Entropy of the four-colouring problem on the triangular lattice

The infinite triangular lattice has a site at each integer (x,y). Bonds join sites that differ by (1,0), (0,1) or (1,−1). Each site has one of the colours a, b, c, d, and δᵢⱼ is 1 for equal colours and 0 otherwise. The Boltzmann weight has a factor (1 − δᵢⱼ) for each bond. Z sums these weights on a box of N sites with free boundaries. Bound p = lim (ln Z)/N, the entropy per site.

Bounds are rounded outwards (lower ones down, upper ones up). Gaps and percentages come from the printed numbers.

Label sublattices by x − y mod 3, and give the states a, b, c, d independent probabilities (0, 0, 1, 0) on sublattice 0; (0, 0, 0, 1) on sublattice 1; (1/2, 1/2, 0, 0) on sublattice 2, which breaks no exclusion. No state has an entropy above p, so p ≥ 0.2310.

Order the sites by y, then x, and write the weight as a product of one factor W per site, which depends on that site and on a few earlier ones, its shield. Summing over the last site turns its W into a number R(shield), and so on backwards, so each site multiplies Z by between min R and max R. Moving a positive factor from some sites in one W to their translates in another leaves p unchanged, and can make R more even. Site 0 is the origin, and its shield is the first k of 1, 2, … = (−1,0), (1,−1), (0,−1), (2,−1), (3,−1), (−2,0), (4,−1), (−3,0), (5,−1), (−4,0). Shield states are listed up to permuting the colours. States that break an exclusion within the shield cannot occur, and are left out.

With nothing moved, only the sites that interact with site 0 matter.
With the exclusion already obeyed on 1–3 and 2–3, W = (1 − δ₀₁)(1 − δ₀₂)(1 − δ₀₃), so R(aab) = 2, R(abc) = 1.
Hence 1 ≤ e^p ≤ 2, and 0.000 ≤ p ≤ 0.694.

At k = 4, move factors from 1,2 to 0,4.
With the exclusion already obeyed on 1–3, 2–3 and 2–4, W = (1 − δ₀₁)(1 − δ₀₂)(1 − δ₀₃) · (3/2)^(δ₀₄ − δ₁₂), so R(aabb) = 2×2/3 = 4/3, R(aabc) = 1 + 2/3 = 5/3, R(abca) = R(abcc) = 1, R(abcd) = 3/2.
Hence 1 ≤ e^p ≤ 5/3, and 0.000 ≤ p ≤ 0.511.

Next, arbitrary moved factors are optimized for each side separately, the lower one by a local search. The upper bound is then the Markov entropy decomposition, which replaces the entropy per site by that of a site given its shield. Gaps are relative to Δ ≈ 0.316, the midpoint of the best bounds.
k | shield states | p ≥ | p ≤ | gap/Δ | time
3 | 2 | 0.000 | 0.694 | 220% | 0.06 s
4 | 5 | 0.000 | 0.482 | 153% | 0.05 s
5 | 14 | 0.000 | 0.482 | 153% | 0.07 s
6 | 41 | 0.000 | 0.437 | 138% | 0.06 s
7 | 122 | 0.000 | 0.435 | 138% | 0.07 s
8 | 365 | 0.000 | 0.420 | 133% | 0.2 s
9 | 1,094 | 0.000 | 0.407 | 129% | 0.6 s
10 | 3,281 | 0.000 | 0.401 | 127% | 5 s

Adding (2,−1) at k = 4 divides the gap by 1.4, while adding (3,−1) at k = 5 doesn't change it to the digits shown. The local search found no better lower bound with the larger shields, to the digits shown. No lower bound in the table beats the product state's, so the result is 0.2310 ≤ p ≤ 0.401. The Bethe approximation, 0.5232, lies 39% of Δ above the best upper bound. At k = 8, the upper bound is 0.694 with nothing moved, no better with one-site factors, 0.428 with pairs and 0.420 with triples, as with all factors.